Hydrogen in a spherical cavity: local-energy bounds

In atomic units, H = −½∇² − 1/r acts in the 3D continuum region r < 0.5, with ψ = 0 at r = 0.5. Bound E, the lowest level with ℓ = 0, from both sides. Levels are counted within that sector.

Bounds, including intermediate ones, are rounded outwards (lower ones down, upper ones up). Gaps and shortfalls come from the printed numbers.

Removing the wall at r = 0.5 lowers every level, to the Coulomb level n = 1, so E ≥ −1²/(2·1²) = −0.5000. A share 0.16 of the kinetic energy holds −1/r above its level n = 1, −0.5/0.16. The other 0.84 sees the empty cavity, whose lowest level exceeds 19.73, so E ≥ 0.84·19.73 − 0.5/0.16 ≥ 13.44. The tangent 1/r ≤ (3/32)/r² + 8/3 turns the empty cavity's Bessel order 1/2 into 1/4. That function's first positive zero exceeds 2.78, so E ≥ 2.78²/0.5 − 8/3 ≥ 12.79.

Put r = ½x and write the radial function as f(x). On 0 < x < 1,
  Hf = [−2x f″ − 4f′ − 2f]/x.
The boundary condition is f(1) = 0. If f > 0 inside, E lies between the extremes of the local energy e = Hf/f (Barta). For e to stay finite, f needs f′(0) = −½f(0) (the cusp) and f″(1) = −2f′(1).

Degree 3 allows:
  f = (1 − x)(6 + 3x − 4x²) = 6 − 3x − 7x² + 4x³,
  f′ = −3 − 14x + 12x²,
  f″ = −14 + 24x,
  x·Hf = 90x − 82x² − 8x³,
  e = (90 + 8x)/(6 + 3x − 4x²).
Expand both polynomials in x^j(1 − x)^(2 − j):
j | numerator | denominator | ratio
0 | 90 | 6 | 15.00
1 | 188 | 15 | 12.53
2 | 98 | 5 | 19.60
The denominators are positive, so f has no other zero and e is a weighted mean of the ratios. Rows 1 and 2 prove 12.53 ≤ E ≤ 19.60. Subdivision sharpens that to 14.12 ≤ E ≤ 19.60, with e least near x = 0.30.

Degree 8 does better:
  f = (1 − x)(344 + 172x − 222x² − 84x³ + 55x⁴ + 18x⁵ − 11x⁶ + x⁷) = 344 − 172x − 394x² + 138x³ + 139x⁴ − 37x⁵ − 29x⁶ + 12x⁷ − x⁸,
  f′ = −172 − 788x + 414x² + 556x³ − 185x⁴ − 174x⁵ + 84x⁶ − 8x⁷,
  f″ = −788 + 828x + 1668x² − 740x³ − 870x⁴ + 504x⁵ − 56x⁶,
  x·Hf = 5072x − 2524x² − 5836x³ + 1942x⁴ + 2510x⁵ − 1286x⁶ + 120x⁷ + 2x⁸,
  e = (5072 + 2548x − 3288x² − 1346x³ + 1164x⁴ − 122x⁵ − 2x⁶)/(344 + 172x − 222x² − 84x³ + 55x⁴ + 18x⁵ − 11x⁶ + x⁷).
Expand both polynomials in x^j(1 − x)^(7 − j):
j | numerator | denominator | ratio
0 | 5072 | 344 | 14.74419
1 | 38052 | 2580 | 14.74884
2 | 118512 | 8034 | 14.75131
3 | 197954 | 13426 | 14.74408
4 | 191380 | 12979 | 14.74536
5 | 107146 | 7263 | 14.75231
6 | 32214 | 2184 | 14.75000
7 | 4026 | 273 | 14.74725
Rows 3 and 5, rounded outwards, prove 14.74407 ≤ E ≤ 14.75231. Subdivision sharpens that to 14.74418 ≤ E ≤ 14.74941, with e least at x = 0.

The next level in the sector is Δ ≈ 57.9 higher. Polynomials fitted to flatten e about a numerical solution's energy, checked exactly, give:
degree | lower | upper | gap/Δ | seconds
5 | 14.65 | 14.84 | 0.0033 | 0.007
7 | 14.7469 | 14.7491 | 3.8e-5 | 0.01
9 | 14.747962 | 14.747978 | 2.8e-7 | 0.01

At E ≈ 14.75 the eigenfunction's series begins 1 − 0.5x − 1.15x² + 0.403x³ + 0.402x⁴ − 0.112x⁵, and f/344 begins 1 − 0.5x − 1.15x² + 0.401x³ + 0.404x⁴ − 0.108x⁵. The printed f of degree 8 has ⟨r⟩ ≈ 0.2425, against 0.2425 for the eigenfunction (both uncertified). Its bounds are 9.0e-5 Δ apart, while its mean energy agrees with E to 1e-8 Δ. The comparison bounds fall short of the best upper bound by 0.26 Δ (free atom), 0.023 Δ (shared kinetic energy) and 0.034 Δ (inverse-square tangent).

The sector's lowest level of H + g/r is concave in g, with slope ⟨1/r⟩. Local-energy bounds put it above 19.73 at g = 1, above 9.49 at g = −1 and below 14.75 at g = 0. The two chords give 4.98 ≤ ⟨1/r⟩ ≤ 5.26. By the virial theorem the mean pressure on the wall is P = (2E + ⟨1/r⟩)/(0.5π), so 21.94 ≤ P ≤ 22.13, or about 650000 GPa.